Weighted cluster bounds for the Kondo–Hubbard model on the square lattice of columnar dimers at n = 1

Spin-½ electrons move on an infinite two-dimensional lattice with sites A and B in each cell. Each site i also has a localized spin ½, labelled i′. Each cell's bonds, with the far end's cell offset in brackets, are of three types:
  α (dimers): A–B, with t = 1
  β (between dimers): B–A(1,0), with t = 0.8
  γ (between dimers): A–A(0,1), B–B(0,1), with t = 0.8
Each site has four bonds.

  H = −Σ_bonds t T_ij + Σ_sites [(U/2) q_i² + J_K S_i·S_i′],

with T_ij = Σ_σ (c†_iσ c_jσ + h.c.), q_i = n_i − 1 and S_i the spin at i. Here U = 4 and J_K = −2. There is n = 1 electron per site, and e is the ground-state energy per site. How well do clusters of 2 to 5 sites, and stars, bound e from below?

Bounds are rounded outwards (lower ones down, upper ones up), and levels are rounded down unless marked “about”; a tiny safety margin can shift even round values. Unless stated otherwise, gaps and percentages come from the printed numbers.

Single bonds. Sharing each site's terms equally among its bonds writes H as a sum of two-site operators h.
  α, 1 per cell: h = −T_12 − 0.5(S_1·S_1′ + S_2·S_2′) + 0.5(q_1² + q_2²). With N = 0 to 4 electrons the lowest levels are 1, −0.625, −1.6171, −0.625 and 1.
  β, 1 per cell: h = −0.8 T_12 − 0.5(S_1·S_1′ + S_2·S_2′) + 0.5(q_1² + q_2²). The levels are 1, −0.425, −1.2468, −0.425 and 1.
  γ, 2 per cell: the same h as β.
The minima add, so e ≥ [−1.6171 − 1.2468 + 2 × (−1.2468)]/2 ≥ −2.6788.

Stars. Give each site its own terms and half of each of its bonds. Its neighbours then enter through a single orbital 2, with hopping ½√(Σt²).
  Σt² = 1² + 3 × 0.8², so h = −√0.73 T_12 − 2 S_1·S_1′ + 2 q_1², with lowest levels 2, 0.75 − 0.05√917 ≥ −0.7642, −1.2373, 0.75 − 0.05√917 ≥ −0.7642 and 2 for N = 0 to 4.
So e ≥ 2 × (−1.2373)/2 = −1.2373.

Upper bounds come from trial states. Uncorrelated sites, filled at random so as to minimize just the on-site terms, have energy −0.5. A Fermi sea among frozen local spins (hardly any net spin) gives e ≤ −1.0095. Separate strips holding 3/4 of the bonds, in matrix-product states of bond dimension 50, give e ≤ −0.9411. A gap is the distance from a lower bound to −1.0095, relative to the energy −0.5 + 1.0095 = 0.5095 gained over the uncorrelated sites.

Anderson's clusters. Averaging a ground state over the lattice's symmetries keeps its energy and gives equivalent terms equal means. All sites are equivalent. So if a cluster operator h has the same total coefficient, for each type of term, as one cell of H, then 2e = ⟨h⟩, which is at least the lowest level λ of h over all sectors of particle number and Sᶻ. Particle–hole symmetry makes a chemical potential unnecessary. A cluster's means refer to the lowest state of h, or to a mixture if there are several. Several clusters (I, II, …) may share h, and then their λ add. In equal sharing, each of them counts once for every symmetric copy that it has per cell. The table gives the lower bound on e when each total is shared equally, and when the shares are optimized. Sites are named by position, so B10 is site B of cell (1,0).
row | sites | shape | bonds | largest sector | equal weights | optimized | gap | seconds
(a) | A00 B00 A01; A00 B00 A10 | path; path | 1α 1γ; 1α 1β | 56 | −2.2048 | −1.9549 | 186% | 0.2
(b) | A00 B00 B01 A10 | star | 1α 1β 1γ | 346 | −1.8207 | −1.5001 | 96% | 0.5
(c) | A00 B00 A01 B01 A10 | 4-ring, one dangling site | 2α 1β 2γ | 2252 | −1.5785 | −1.4272 | 82% | 4
(d) | B00 A01 B01 B02 A11 | star | 1α 1β 2γ | 2252 | −1.5921 | −1.2373 | 45% | 4
Optimized, (b) with 4 sites beats every equal-weight row. At equal size, optimized (d) beats (c) despite having fewer bonds.

Number the sites as listed, from 1. Row (a) has bonds α 12, γ 13 in I and α 12, β 23 in II. Its optimized weights round to
  h on I = −0.67 T_12 − 1.6 T_13 − 2.26 S_1·S_1′ − 0.01 S_2·S_2′ − 0.39 S_3·S_3′ + 2.29 q_1² − 0.03 q_2² + 0.41 q_3².
  h on II = −0.33 T_12 − 0.8 T_23 − 0.01 S_1·S_1′ − 1.13 S_2·S_2′ − 0.2 S_3·S_3′ − 0.01 q_1² + 1.14 q_2² + 0.2 q_3².
With 0, 1, 2, … electrons the lowest levels are about 2.67, −1.09, −2.606, −2.607, −2.606, −1.09, 2.67 on I; 1.33, −0.54, −1.299, −1.304, −1.299, −0.54, 1.33 on II. The proved minima give e ≥ [−2.6070 − 1.3041]/2 ≥ −1.9556. A separate certificate, not shown, has less rounded coefficients, and its own minima over all particle numbers give −1.9549.

Row (b) has bonds α 12, β 24, γ 23. Its optimized weights round to
  h = −T_12 − 0.8 T_24 − 1.6 T_23 − 4 S_2·S_2′ + 4 q_2².
The levels are about 4.00, −1.73, −3.000, −3.000, −3.000, −3.000, −3.000, −1.73, 4.00. The proved minimum gives e ≥ −3.0001/2 ≥ −1.5001.

Row (d) has bonds α 23, β 35, γ 13 34. In its certificate, h is the sum over rows of the coefficient times the average of the operators.
operators | equal share | mean at equal shares (uncertified) | optimized coefficient, rounded
S_i·S_i′, total −4:
  S_1·S_1′, S_4·S_4′ | 2/5 | 0.22 | 0
  S_2·S_2′ | 1/5 | 0.19 | 0
  S_3·S_3′ | 1/5 | 0.11 | −4
  S_5·S_5′ | 1/5 | 0.22 | 0
q_i², total 4:
  q_1², q_4² | 2/5 | 0.12 | 0
  q_2² | 1/5 | 0.18 | 0
  q_3² | 1/5 | 0.38 | 4
  q_5² | 1/5 | 0.12 | 0
The terms that leave no choice add −T_23 − 0.8 T_35 − 1.6(T_13 + T_34)/2.
The levels are about 4.00, −1.53, −2.474, −2.474, −2.474, −2.474, −2.474, −2.474, −2.474, −1.53, 4.00. The proved minimum gives e ≥ −2.4745/2 ≥ −1.2373. Equal weights let ⟨q_3²⟩ exceed ⟨q_5²⟩ by 0.26, and the optimum brings both to about 0.20.

Reweighting (d) gains 0.3548, or 61% of its gap at equal weights. By the unrounded bounds of separate runs, reweighting only q_i² gives 83% of that gain and only S_i·S_i′ gives 33%.

The gap 0.2278 of (d) splits among the terms of H by the difference of their uncertified means:
term | coefficient per site | mean in the bound | in the best trial state | part of the gap
T_ij on α bonds | −0.5 | 0.865 | 0.632 | 0.117
T_ij on β bonds | −0.4 | 0.692 | 0.500 | 0.077
T_ij on γ bonds | −0.8 | 0.692 | 0.485 | 0.166
S_i·S_i′ | −2 | 0.182 | 0.208 | −0.052
q_i² | 2 | 0.195 | 0.155 | −0.080

Result: −1.2373 ≤ e ≤ −1.0095, a gap of 45%. The lower bound comes from the stars, as worked above.